The saturation field of the Kondo lattice model on the triangular lattice

Spin-½ electrons move on an infinite two-dimensional lattice. Each site i also has a localized spin ½, labelled i′. The bond vectors, in the lattice basis, are (1,0), (0,1), (1,1). Each site has six bonds.

  H = −Σ_bonds t T_ij + Σ_sites J_K S_i·S_i′,

with T_ij = Σ_σ (c†_iσ c_jσ + h.c.), n_i = n_i↑ + n_i↓ and S_i the spin at i. Here t = 1 and J_K = 1. There is n = 1 electron per site. A field adds −ω times the total Sᶻ. What is the least ω = ω_c at which the state with all spins up is a ground state?

Bounds are rounded outwards (lower ones down, upper ones up), and Lanczos's values of Δ up; a tiny safety margin can shift even round values. Percentages come from the printed bounds.

A lower bound on ω_c. The polarized state cannot hop, and is an eigenstate of H with energy 0.25 per site. If one flipped spin changes H by Δ, a dilute gas of them wins for ω < −Δ. Apply S⁻_i, summed over the cells R with phase exp(ik·R) at k = (0, π). Lanczos's recursion from this state has the diagonal elements −0.5, −0.5, −0.5, −0.5, −0.5 and squared couplings 16.25, 256/13, 1008/65, 5317/315. Two vectors give Δ = −0.5 − √(0 + 16.25) ≤ −4.5311, and further ones −6.4951, −7.2799 and −7.6923.
A larger basis has every configuration, up to translation, that H reaches in a few steps from a flip within one site. With 128 of them, the lowest Δ is about −1.000 at k = (0, 0), −5.956 at (0, π/2), −8.215 at (0, π), −4.359 at (π/3, −π/3), −7.182 at (2π/3, −2π/3), −9.175 at (2π/3, 2π/3) and −8.597 at (π, π/2). At k = (2π/3, 2π/3) the proved bounds are:
steps | configurations | ω_c is at least
1 | 8 | 5.9909
2 | 20 | 7.8143
3 | 38 | 8.5270
4 | 62 | 8.8700
6 | 128 | 9.1754
9 | 272 | 9.3401
12 | 470 | 9.4052
The flip can also fall apart. A hole at k = (2π/3, 2π/3) changes H by at most −3.2499, and a distant down electron at k = (0, 0) by at most −6.2500, so ω_c ≥ 9.4999, which is better.

An upper bound. Spread the terms of one cell of H − ωSᶻ − μ Σ n_i over equivalent places in a cluster operator h. The whole is then a positive sum of symmetric copies of h, so if all spins up is lowest in each, it is an exact ground state. The table has the least ω for which this was proved, with each type of term's total shared equally and with the shares optimized. Sites are named by position, so 10 is the site at (1,0).
row | sites | bonds | equal weights | optimized | excess over 9.4999 | seconds
(a) | 00 01 | 1 | 12.511 | 12.511 | 32% | <0.1
(b) | 00 01 11 | 3 | 9.510 | 9.510 | 0.11% | 0.1
(c) | 00 01 10 11 | 5 | 10.402 | 9.507 | 0.075% | 0.8

Row (a), with sites numbered from 1 as listed, has bonds 12. At ω = 12.52 and μ = 0, take
  h = −3 T_12 + (S_1·S_1′ + S_2·S_2′)/2 − 12.52(Sᶻ_1 + Sᶻ_2)/2 − 12.52(Sᶻ_1′ + Sᶻ_2′)/2.
All spins up has −12.27. With Sᶻ lower by ½, 1, 3/2, … the lowest levels exceed that by about 0.005, 0.005, 5.88, 6.25, 12.14, 12.52, 18.79, 25.04. So ω_c ≤ 12.52. The table's 12.511 has a separate certificate, not shown, with less rounded coefficients.

Row (b) has bonds 12 13 23. At ω = 9.52 and μ = −1.495, take
  h = −3(T_12 + T_13 + T_23)/3 + (S_1·S_1′ + S_2·S_2′ + S_3·S_3′)/3 + 1.495(n_1 + n_2 + n_3)/3 − 9.52(Sᶻ_1 + Sᶻ_2 + Sᶻ_3)/3 − 9.52(Sᶻ_1′ + Sᶻ_2′ + Sᶻ_3′)/3.
All spins up has −7.775. The levels exceed that by about 0.002, 0.004, 0.006, 2.89, 3.17, 6.00, 6.34, 9.24, 9.53, 12.70, 15.87, 19.04. So ω_c ≤ 9.52. The table's 9.510 has a separate certificate.

Result: 9.4999 ≤ ω_c ≤ 9.507. So no larger complex can lie more than 0.0071 per flip below the best of the trial states. The upper bound comes from row (c), by a separate certificate that is not shown.